The monomer–dimer gas on a three-dimensional net with coordination 2, 4 and 5

The infinite net has sites A to E in each cell (r₁,r₂,r₃). The bonds are A–B, A–C, A–E(0,1,0), A–E(0,1,−1), B–C(1,0,0), B–C(1,−1,0), B–C(1,0,−1), B–E, C–D, D–E and their translates, where a bare letter means cell 0. Dimers cover bonds, no two sharing a site, with activity z = 1/4. Bound the pressure p = lim (ln Z)/N per site.

Bounds are rounded outwards (lower ones down, upper ones up). Gaps and percentages come from the printed numbers.

By Heilmann–Lieb the matching polynomial's roots are real, with squares x ≤ 4(5 − 1) = 16. So p is the mean of g(x) = ½ ln(1 + (1/4)x), whose derivatives alternate in sign. By Godsil, ⟨xᵏ⟩ counts closed walks of length 2k on the tree of self-avoiding paths.

From A, the paths of 1, 2, … steps number 4, 14, 44, 148, 470, and the closed walks of 2, 4, … steps 4, 4² + 2×4 + 2×3 = 30, 4³ + 2×4×14 + 2×4² + 2×3² + 44 = 270, then 2684 and 28422.
From B, the paths of 1, 2, … steps number 5, 18, 53, 178, 551, and the closed walks of 2, 4, … steps 5, 5² + 2×3 + 3×4 = 43, 5³ + 2×5×18 + 2×3² + 3×4² + 53 = 424, then 4482 and 49492.
From C, the paths of 1, 2, … steps number 5, 16, 55, 164, 545, and the closed walks of 2, 4, … steps 5, 5² + 3 + 3×4 + 1 = 41, 5³ + 2×5×16 + 3² + 3×4² + 1² + 55 = 398, then 4190 and 46248.
From D, the paths of 1, 2, … steps number 2, 7, 25, 89, 270, and the closed walks of 2, 4, … steps 2, 2² + 4 + 3 = 11, 2³ + 2×2×7 + 4² + 3² + 25 = 86, then 800 and 8182.
From E, the paths of 1, 2, … steps number 4, 11, 41, 133, 434, and the closed walks of 2, 4, … steps 4, 4² + 2×3 + 4 + 1 = 27, 4³ + 2×4×11 + 2×3² + 4² + 1² + 41 = 228, then 2180 and 22506.
With three rings of 5 bonds per cell, the mean first departs from that on the tree of all non-reversing paths at k = 5: 30976 − 10×3/5 = 30970.

For k = 0, 1, …, the moments mₖ = ⟨xᵏ⟩ begin 1, 4, 152/5, 1406/5, 14336/5, 30970, 1737242/5, 4003682. The means of (16 − x)xᵏ begin 12, 168/5, 1026/5, 1632, 74526/5, 740358/5.

A Gauss, Radau or Lobatto rule replaces the spectrum by a few weighted nodes with the same moments up to order K, fixing none, one or both ends of x's range as nodes. The others are the roots of a polynomial that is orthogonal under the weight which vanishes at those ends. The rule integrates a Hermite interpolant of g, whose remainder has one sign, so rules with a node at 0 give lower bounds and the others upper bounds.
K = 1: Lobatto gives (3/4) g(0) + (1/4) g(16), so p ≥ 0.201.
   Gauss gives g(4), so p ≤ 0.347.
K = 2: Radau gives (9/19) g(0) + (10/19) g(38/5), so p ≥ 0.280.
   Radau gives (10/11) g(14/5) + (1/11) g(16) ≈ 0.2412 + 0.0732, so p ≤ 0.315.
K = 3: Lobatto gives (463/1140) g(0) + 0.55613 g(171/28) + (209/5540) g(16) ≈ 0 + 0.25775 + 0.03036, so p ≥ 0.2881.
   Gauss, from the roots of 60x² − 665x + 836, gives 0.68819 g(1.4457) + 0.31181 g(9.6376) ≈ 0.1062 + 0.1912, so p ≤ 0.2974.
K = 4: Radau, from the roots of 418x² − 6084x + 16853, gives 0.3100 g(0) + 0.48866 g(3.722) + 0.20136 g(10.83) ≈ 0 + 0.1607 + 0.1319, so p ≥ 0.2926.
   Radau, from the roots of 926x² − 8812x + 8839, gives 0.6222 g(1.140) + 0.3612 g(8.377) + 0.01660 g(16) ≈ 0.0780 + 0.2040 + 0.0134, so p ≤ 0.2954.
K = 5: Lobatto, from the roots of 8839x² − 115228x + 274391, gives 0.28126 g(0) + 0.46711 g(3.1354) + 0.244405 g(9.90093) + 0.0072239 g(16) ≈ 0 + 0.13518 + 0.15222 + 0.00581, so p ≥ 0.29321.
   Gauss, from the roots of 8707x³ − 155496x² + 669867x − 400798, gives 0.50044 g(0.71100) + 0.35767 g(5.6126) + 0.14189 g(11.535) ≈ 0.04094 + 0.15680 + 0.09626, so p ≤ 0.29400.
K = 6: Radau, from the roots of 200399x³ − 4277394x² + 25584555x − 37387823, gives 0.23350 g(0) + 0.39984 g(2.1663) + 0.26246 g(7.1751) + 0.104197 g(12.0030) ≈ 0 + 0.08653 + 0.13482 + 0.07223, so p ≥ 0.29358.
   Radau, from the roots of 1028995x³ − 16829106x² + 64439247x − 32595499, gives 0.46181 g(0.59490) + 0.358555 g(4.90569) + 0.176414 g(10.8543) + 0.003216 g(16) ≈ 0.03202 + 0.14349 + 0.11573 + 0.00259, so p ≤ 0.29383.

Gaps are relative to the last row's midpoint, p ≈ 0.294, and some odd K are skipped.
K | p ≥ | p ≤ | gap/p
6 | 0.29358 | 0.29383 | 0.085%
7 | 0.293631 | 0.293706 | 0.026%
8 | 0.293666 | 0.293690 | 0.0082%
10 | 0.2936745 | 0.2936769 | 0.00082%
12 | 0.29367536 | 0.29367562 | 8.8×10⁻⁵%
These rules and 15 exact moments took 11 s. The Mayer series begins 1/2 − 19/40 + 703/960 − 7/5 ≈ −0.6427, with growing terms from the second on. At K = 8, knowing only x ≤ 32 gives p ≤ 0.293698, and having no ceiling p ≤ 0.293706, which multiply the gap by 1.3 and 1.7.

The covered share of the sites is ρ = ⟨zx/(1 + zx)⟩. Its derivatives in x alternate too, and the rules without the top node are Padé approximants. These are the first few.
ρ ≤ 4z/(1 + 4z) = 0.5000
ρ ≥ 20z/(5 + 38z) ≥ 0.3448
ρ ≤ (240z + 836z²)/(60 + 665z + 836z²) ≤ 0.4031
ρ ≥ (8360z + 58144z²)/(2090 + 30420z + 84265z²) ≥ 0.3825
ρ ≤ (174140z + 1786456z² + 2003990z³)/(43535 + 777480z + 3349335z² + 2003990z³) ≤ 0.3898
K = 12 gives 0.3877798 ≤ ρ ≤ 0.3877830. The Bethe approximation, which ignores rings, gives p ≈ 0.2936820, and that lies 0.0022% of p above the upper bound.